Replacing the long-range repulsion in an acyclic C₁₁H₁₃ radical by a short-range lower bound

The molecule is C₁₁H₁₃, with the SMILES [CH2]C(=C)C(=C)C(C=C)=CC=C. Its 11 carbons, numbered in that order, have one π orbital each, and the 10 bonds are 1–2–3, 4–5, 6–7–8, 9–10–11, 2–4, 4–6 and 6–9. The Hamiltonian is H = −t Σ hᵢⱼ + U Σ nᵢ↑nᵢ↓ + Σ Vᵢⱼ(nᵢ − 1)(nⱼ − 1), where hᵢⱼ = Σσ (c†ᵢσ cⱼσ + h.c.) hops along a bond. Here t = 2.4 eV and U = 11.26 eV. The geometry is idealized as flat, with bonds of 1.4 Å and 120° angles; 1–2–4–5, 2–4–6–7, 9–6–7–8, 4–6–9–10 and 6–9–10–11 are trans. The last sum has each pair of atoms once. At r Å apart, Vᵢⱼ is Ohno's form U/√(1 + (Ur/14.4)²) rounded to 0.01 eV, which at the shortest distances gives 7.59 eV at 1.40 Å, 5.25 eV at 2.425 Å and 4.68 eV at 2.80 Å.

E₀ is the lowest energy of this finite Pariser–Parr–Pople model with 11 π electrons. How much of the repulsion can a short-range model keep, while staying below it as an operator?

Bounds are rounded outwards (lower ones down, upper ones up), and the uniform repulsion W is rounded down. Errors come from the printed numbers.

Up to one-body terms the repulsion is ½Σᵢⱼ Vᵢⱼnᵢnⱼ, with Vᵢᵢ = U. Some of its rows are:
atom 1: 11.26, 7.59, 5.25, 5.25, 3.67, 4.68, 3.28, 2.77, 5.25, 3.67, 3.28
atom 2: 7.59, 11.26, 7.59, 7.59, 5.25, 5.25, 3.67, 3.28, 4.68, 3.28, 2.77
atom 3: 5.25, 7.59, 11.26, 5.25, 4.68, 3.67, 2.87, 2.77, 3.28, 2.51, 2.20
atom 4: 5.25, 7.59, 5.25, 11.26, 7.59, 7.59, 5.25, 4.68, 5.25, 3.67, 2.87
atom 5: 3.67, 5.25, 4.68, 7.59, 11.26, 5.25, 4.68, 5.25, 3.67, 2.87, 2.31
atom 6: 4.68, 5.25, 3.67, 7.59, 5.25, 11.26, 7.59, 5.25, 7.59, 5.25, 3.67

Put xᵢ = nᵢ − 1, so that Σxᵢ = 0; all eigenvalues below are on such neutral vectors. If V − W is positive semidefinite on them, dropping ½x·(V − W)x can only lower the energy. This is Onsager's argument, and it leaves the repulsion W and a one-body potential. The simpler model's ground state, tried in the full H, also gives an upper bound. A uniform on-site W can be as large as V's least eigenvalue, 1.743 eV, whose charge pattern is (0.10, −0.40, 0.14, 0.56, −0.19, −0.54, 0.27, −0.08, 0.26, −0.13, 0.02). With W = 1.74 eV, the dropped term's mean in H's numerical ground state is spread over V's eigenvectors as follows.

eigenvalue v | ⟨x²⟩ along it | ½(v − 1.74)⟨x²⟩
1.743 | 0.6478 | 0.001
2.188 | 0.6342 | 0.142
2.950 | 0.5481 | 0.332
3.286 | 0.5611 | 0.434
4.277 | 0.4822 | 0.612
5.435 | 0.2755 | 0.509
7.323 | 0.1056 | 0.295
8.183 | 0.2393 | 0.771
13.894 | 0.0767 | 0.466
16.732 | 0.0457 | 0.343

A small semidefinite program then chooses, for each of three ranges, a W that is positive semidefinite on neutral vectors and makes that mean nearly least, and V − W ⪰ 0 is checked exactly after rounding. The table has each entry where some W isn't 0.

atom or pair | V | W on-site | W up to one bond | W up to two bonds
1 | 11.26 | 4.56 | 4.48 | 5.19
2 | 11.26 | 0.38 | 3.92 | 5.52
3 | 11.26 | 4.99 | 5.20 | 6.59
4 | 11.26 | 1.66 | 4.24 | 5.51
5 | 11.26 | 3.12 | 4.92 | 4.14
6 | 11.26 | 1.57 | 3.55 | 5.97
7 | 11.26 | 1.53 | 4.84 | 6.11
8 | 11.26 | 4.17 | 4.59 | 6.55
9 | 11.26 | 2.27 | 3.46 | 5.17
10 | 11.26 | 0.89 | 4.41 | 5.67
11 | 11.26 | 4.85 | 7.24 | 7.99
1–2 | 7.59 | 0 | 1.21 | 2.12
2–3 | 7.59 | 0 | 1.23 | 2.73
2–4 | 7.59 | 0 | 1.24 | 2.52
4–5 | 7.59 | 0 | 1.62 | 1.46
4–6 | 7.59 | 0 | 1.08 | 2.64
6–7 | 7.59 | 0 | 1.23 | 2.67
6–9 | 7.59 | 0 | 0.98 | 2.15
7–8 | 7.59 | 0 | 1.80 | 3.24
9–10 | 7.59 | 0 | 0.84 | 2.38
10–11 | 7.59 | 0 | 2.46 | 3.44
1–3 | 5.25 | 0 | 0 | 0.98
1–4 | 5.25 | 0 | 0 | 0.99
2–5 | 5.25 | 0 | 0 | 0.30
2–6 | 5.25 | 0 | 0 | 0.56
3–4 | 5.25 | 0 | 0 | 0.76
4–7 | 5.25 | 0 | 0 | 0.48
4–9 | 5.25 | 0 | 0 | 0.80
5–6 | 5.25 | 0 | 0 | 0.62
6–8 | 5.25 | 0 | 0 | 1.12
6–10 | 5.25 | 0 | 0 | 0.47
7–9 | 5.25 | 0 | 0 | 0.47
9–11 | 5.25 | 0 | 0 | 1.21

Each interacting model's energy is certified by Barta's inequality in Lieb's cone of spin-reflection-positive states, in about 3.6 s. The best determinant found gives −19.842 eV, which is 1.540 eV above the last row's upper bound. Errors are measured from that bound, as shares of this correlation energy.

W | largest eigenvalue of V − W | dropped term's mean in H's state | Σ⟨nᵢ↑nᵢ↓⟩ in the simpler model | E₀ ≥ | E₀ ≤ | lower bound's error
none (Hartree) | 16.73 | 7.049 | 2.62 | −30.333 | −19.067 | 581%
uniform on-site | 14.99 | 3.905 | 2.27 | −26.072 | −20.327 | 305%
on-site | 14.29 | 2.593 | 2.05 | −24.407 | −20.811 | 196%
up to one bond | 9.67 | 1.376 | 1.97 | −22.912 | −21.190 | 99%
up to two bonds | 6.64 | 0.848 | 1.91 | −22.302 | −21.293 | 60%
all of V | 0.00 | 0.000 | 1.81 | −21.383 | −21.382 | –

Cutting V off in the fluctuations x, while keeping the one-body potential, isn't safe. Taking U alone or U and the bonds' Vᵢⱼ as W leaves least eigenvalues of −9.52 and −11.03 eV in V − W, and gives energies of about −12.272 and −24.431 eV, the first of which is above E₀.